Order of two Bloch levels at k = (1/2, 1/2, 0) in a monoclinic lattice with space group P2/c

A particle in the infinite continuum has H = −∇² + V, with

V = −0.5 C₁ + 0.5 C₂ + 0.4 C₃
C₁ = cos x
C₂ = cos x cos y
C₃ = sin(x + z) sin y

The coordinates are the phases bᵢ·r of the cell's reciprocal basis, so ∇² = ∂x² + 0.5∂x∂z + 0.75∂y² + 2∂z², with energies in units of ħ²b₁²/2m. Reciprocal vectors G = (h, j, l) have integer entries, and |G|² = h² + 0.5hl + 0.75j² + 2l².

At Bloch vector k = (1/2, 1/2, 0), sector A is even under (x, y, z) → (−x, y, −z + π), and odd under (x, −y, z + π). Sector B is even under (−x, −y, −z), and odd under (x, −y, z + π). Bound their lowest levels, E_A and E_B, and Δ = E_B − E_A.

Bounds are rounded outwards (lower ones down, upper ones up). Percentages and bounds on Δ come from the printed numbers.

Term by term V ≥ −(0.5×1 + 0.5×1 + 0.4×1) = −1.4, and subdividing the cell proves V ≥ v = −1.15.

Sector A has symmetrized waves of kinetic energy 0.4375, 1.9375, 2.1875, …, of which 14 are needed.

function | kinetic energy t | mean square
f₁ = cos(x/2) sin(y/2) | 0.4375 | 1/4
f₂ = cos(x/2) sin(3y/2) | 1.9375 | 1/4
f₃ = sin(x/2 − z) cos(y/2) | 2.1875 | 1/4
f₄ = cos(3x/2) sin(y/2) | 2.4375 | 1/4
f₅ = sin(x/2 + z) cos(y/2) | 2.6875 | 1/4
f₆ = sin(x/2 − z) cos(3y/2) | 3.6875 | 1/4
f₇ = cos(3x/2) sin(3y/2) | 3.9375 | 1/4
f₈ = sin(x/2 + z) cos(3y/2) | 4.1875 | 1/4
f₉ = sin(3x/2 + z) cos(y/2) | 5.1875 | 1/4
f₁₀ = cos(5x/2) sin(y/2) | 6.4375 | 1/4
f₁₁ = sin(3x/2 + z) cos(3y/2) | 6.6875 | 1/4
f₁₂ = cos(5x/2) sin(3y/2) | 7.9375 | 1/4
f₁₃ = sin(5x/2 + z) cos(y/2) | 9.6875 | 1/4
f₁₄ = sin(5x/2 + z) cos(3y/2) | 11.1875 | 1/4

C₁f₁ = (1/2) f₁ + (1/2) f₄
C₂f₁ = −(1/4) f₁ + (1/4) f₂ − (1/4) f₄ + (1/4) f₇
C₃f₁ = (1/4) f₅ − (1/4) f₈ + (1/4) f₉ − (1/4) f₁₁
Vf₁ = −0.375 f₁ + 0.125 f₂ − 0.375 f₄ + 0.1 f₅ + 0.125 f₇ − 0.1 f₈ + 0.1 f₉ − 0.1 f₁₁
C₁f₄ = (1/2) f₁ + (1/2) f₁₀
C₂f₄ = −(1/4) f₁ + (1/4) f₂ − (1/4) f₁₀ + (1/4) f₁₂
C₃f₄ = −(1/4) f₃ + (1/4) f₆ + (1/4) f₁₃ − (1/4) f₁₄
Vf₄ = −0.375 f₁ + 0.125 f₂ − 0.1 f₃ + 0.1 f₆ − 0.375 f₁₀ + 0.125 f₁₂ + 0.1 f₁₃ − 0.1 f₁₄

So f₁ has energy θ = 0.4375 − 0.375 = 0.0625, and squared couplings (after normalization) w₂ = 0.125² = 0.015625, w₄ = 0.375² = 0.140625, w₅ = 0.1² = 0.01, w₇ = 0.125² = 0.015625, w₈ = 0.1² = 0.01, w₉ = 0.1² = 0.01 and w₁₁ = 0.1² = 0.01. Orthogonal to f₁ and f₄, H ≥ t + v ≥ 1.9375 − 1.15 = 0.7875. So E = −0.041 is a lower bound if the Schur complement of H − E on f₁ and f₄ is nonnegative. Each other function lowers that by at most the product of its couplings over t + v − E, which leaves 1/4 × [[a, b], [b, c]], with
a = 0.1035 − 0.015625/0.8285 − 0.01/1.5785 − 0.015625/2.8285 − 0.01/3.0785 − 0.01/4.0785 − 0.01/5.5785 ≥ 0.0652
c = 2.4785 − 0.015625/0.8285 − 0.01/1.0785 − 0.01/2.5785 − 0.140625/5.3285 − 0.015625/6.8285 − 0.01/8.5785 − 0.01/10.0785 ≥ 2.4156
|b| = |−0.375 − 0.015625/0.8285| ≤ 0.3939
As a > 0 and ac ≥ b², E_A ≥ −0.041. From above, f₁ + u f₄ has energy (0.0625 − 0.75 u + 2.4375 u²)/(1 + u²), and u = 0.15 gives E_A ≤ 0.005.

Sector B starts at t = 0.4375, 1.9375, 2.1875, …, of which 14 are needed.

function | t | mean square
g₁ = sin(x/2) sin(y/2) | 0.4375 | 1/4
g₂ = sin(x/2) sin(3y/2) | 1.9375 | 1/4
g₃ = cos(x/2 − z) cos(y/2) | 2.1875 | 1/4
g₄ = sin(3x/2) sin(y/2) | 2.4375 | 1/4
g₅ = cos(x/2 + z) cos(y/2) | 2.6875 | 1/4
g₆ = cos(x/2 − z) cos(3y/2) | 3.6875 | 1/4
g₇ = sin(3x/2) sin(3y/2) | 3.9375 | 1/4
g₈ = cos(x/2 + z) cos(3y/2) | 4.1875 | 1/4
g₉ = cos(3x/2 + z) cos(y/2) | 5.1875 | 1/4
g₁₀ = sin(5x/2) sin(y/2) | 6.4375 | 1/4
g₁₁ = cos(3x/2 + z) cos(3y/2) | 6.6875 | 1/4
g₁₂ = sin(5x/2) sin(3y/2) | 7.9375 | 1/4
g₁₃ = cos(5x/2 + z) cos(y/2) | 9.6875 | 1/4
g₁₄ = cos(5x/2 + z) cos(3y/2) | 11.1875 | 1/4

C₁g₁ = −(1/2) g₁ + (1/2) g₄
C₂g₁ = (1/4) g₁ − (1/4) g₂ − (1/4) g₄ + (1/4) g₇
C₃g₁ = (1/4) g₅ − (1/4) g₈ − (1/4) g₉ + (1/4) g₁₁
Vg₁ = 0.375 g₁ − 0.125 g₂ − 0.375 g₄ + 0.1 g₅ + 0.125 g₇ − 0.1 g₈ − 0.1 g₉ + 0.1 g₁₁
C₁g₄ = (1/2) g₁ + (1/2) g₁₀
C₂g₄ = −(1/4) g₁ + (1/4) g₂ − (1/4) g₁₀ + (1/4) g₁₂
C₃g₄ = (1/4) g₃ − (1/4) g₆ − (1/4) g₁₃ + (1/4) g₁₄
Vg₄ = −0.375 g₁ + 0.125 g₂ + 0.1 g₃ − 0.1 g₆ − 0.375 g₁₀ + 0.125 g₁₂ − 0.1 g₁₃ + 0.1 g₁₄

Here θ = 0.4375 + 0.375 = 0.8125, and w₂ = 0.125² = 0.015625, w₄ = 0.375² = 0.140625, w₅ = 0.1² = 0.01, w₇ = 0.125² = 0.015625, w₈ = 0.1² = 0.01, w₉ = 0.1² = 0.01 and w₁₁ = 0.1² = 0.01. Keeping g₁ and g₄, with E = 0.636 below 1.9375 − 1.15:
a = 0.1765 − 0.015625/0.1515 − 0.01/0.9015 − 0.015625/2.1515 − 0.01/2.4015 − 0.01/3.4015 − 0.01/4.9015 ≥ 0.0458
c = 1.8015 − 0.015625/0.1515 − 0.01/0.4015 − 0.01/1.9015 − 0.140625/4.6515 − 0.015625/6.1515 − 0.01/7.9015 − 0.01/9.4015 ≥ 1.633
|b| = |−0.375 + 0.015625/0.1515| ≤ 0.2719
As a > 0 and ac ≥ b², E_B ≥ 0.636. From above, g₁ + u g₄ has energy (0.8125 − 0.75 u + 2.4375 u²)/(1 + u²), and u = 0.22 gives E_B ≤ 0.731.

So far 0.631 ≤ Δ ≤ 0.772, which already puts A lower. Now let P project on a sector's n functions of least kinetic energy, listed above or not. Ritz's upper bound ignores the rest. Schur's lower bound keeps the couplings to them, but lowers V to −1.15 among them. Aronszajn's lowers W = V + 1.15 ≥ 0 to WP(PWP)⁻¹PW, and also bounds the second level, which Temple's inequality needs.

sector | n | Ritz (upper) | Schur | Aronszajn | Temple | (upper − best lower)/splitting | time
A | 1 | 0.07 | −0.08 | −0.06 | −0.23 | 18% | 4 ms
A | 3 | 0.06 | −0.08 | −0.06 | −0.10 | 16% | 4 ms
A | 7 | −0.010 | −0.027 | −0.026 | −0.045 | 2.2% | 4 ms
A | 16 | −0.02246 | −0.02273 | −0.02272 | −0.02368 | 0.036% | 4 ms
A | 36 | −0.022681 | −0.022693 | −0.022693 | −0.022766 | 0.0016% | 6 ms
B | 1 | 0.82 | 0.53 | 0.56 | −10.59 | 36% | 4 ms
B | 3 | 0.81 | 0.58 | 0.60 | 0.51 | 29% | 4 ms
B | 7 | 0.718 | 0.701 | 0.702 | 0.682 | 2.2% | 4 ms
B | 16 | 0.70690 | 0.70651 | 0.70652 | 0.70487 | 0.052% | 4 ms
B | 36 | 0.706586 | 0.706567 | 0.706568 | 0.706437 | 0.0025% | 6 ms
B | 82 | 0.70656967 | 0.70656954 | 0.70656955 | 0.70656799 | 1.6×10⁻⁵% | 18 ms

Hence 0.72925055 ≤ Δ ≤ 0.72926267, and A is lower. Among all the levels at this k (uncertified), E_A is band 1 and E_B is band 4.

First-order perturbation theory gives Δ = 0.75. Second order gives 0.0625 − 0.015625/1.5 − 0.140625/2 − 0.01/2.25 − 0.015625/3.5 − 0.01/3.75 − 0.01/4.75 − 0.01/6.25 ≈ −0.0335 for A, which is provably too low, by about 1.5% of |Δ|. For B it gives 0.8125 − 0.015625/1.5 − 0.140625/2 − 0.01/2.25 − 0.015625/3.5 − 0.01/3.75 − 0.01/4.75 − 0.01/6.25 ≈ 0.7165, which is provably too high, by about 1.4% of |Δ|.

Against E_B ≈ 0.70657, at n = 7 the Ritz value, 0.71759, is 0.01102 too high and the Schur bound, 0.70175, is 0.00482 too low. The omitted part of the state has mean kinetic energy 4.7 and mean potential 0.02 (uncertified), where the bound assumes −1.15. Giving every omitted function the least of their kinetic energies, 3.9375, makes the Schur bound 0.69497, which multiplies its error by 2.4. Using the floor −1.4 instead makes the Schur bound 0.70009, which multiplies its error by 1.3.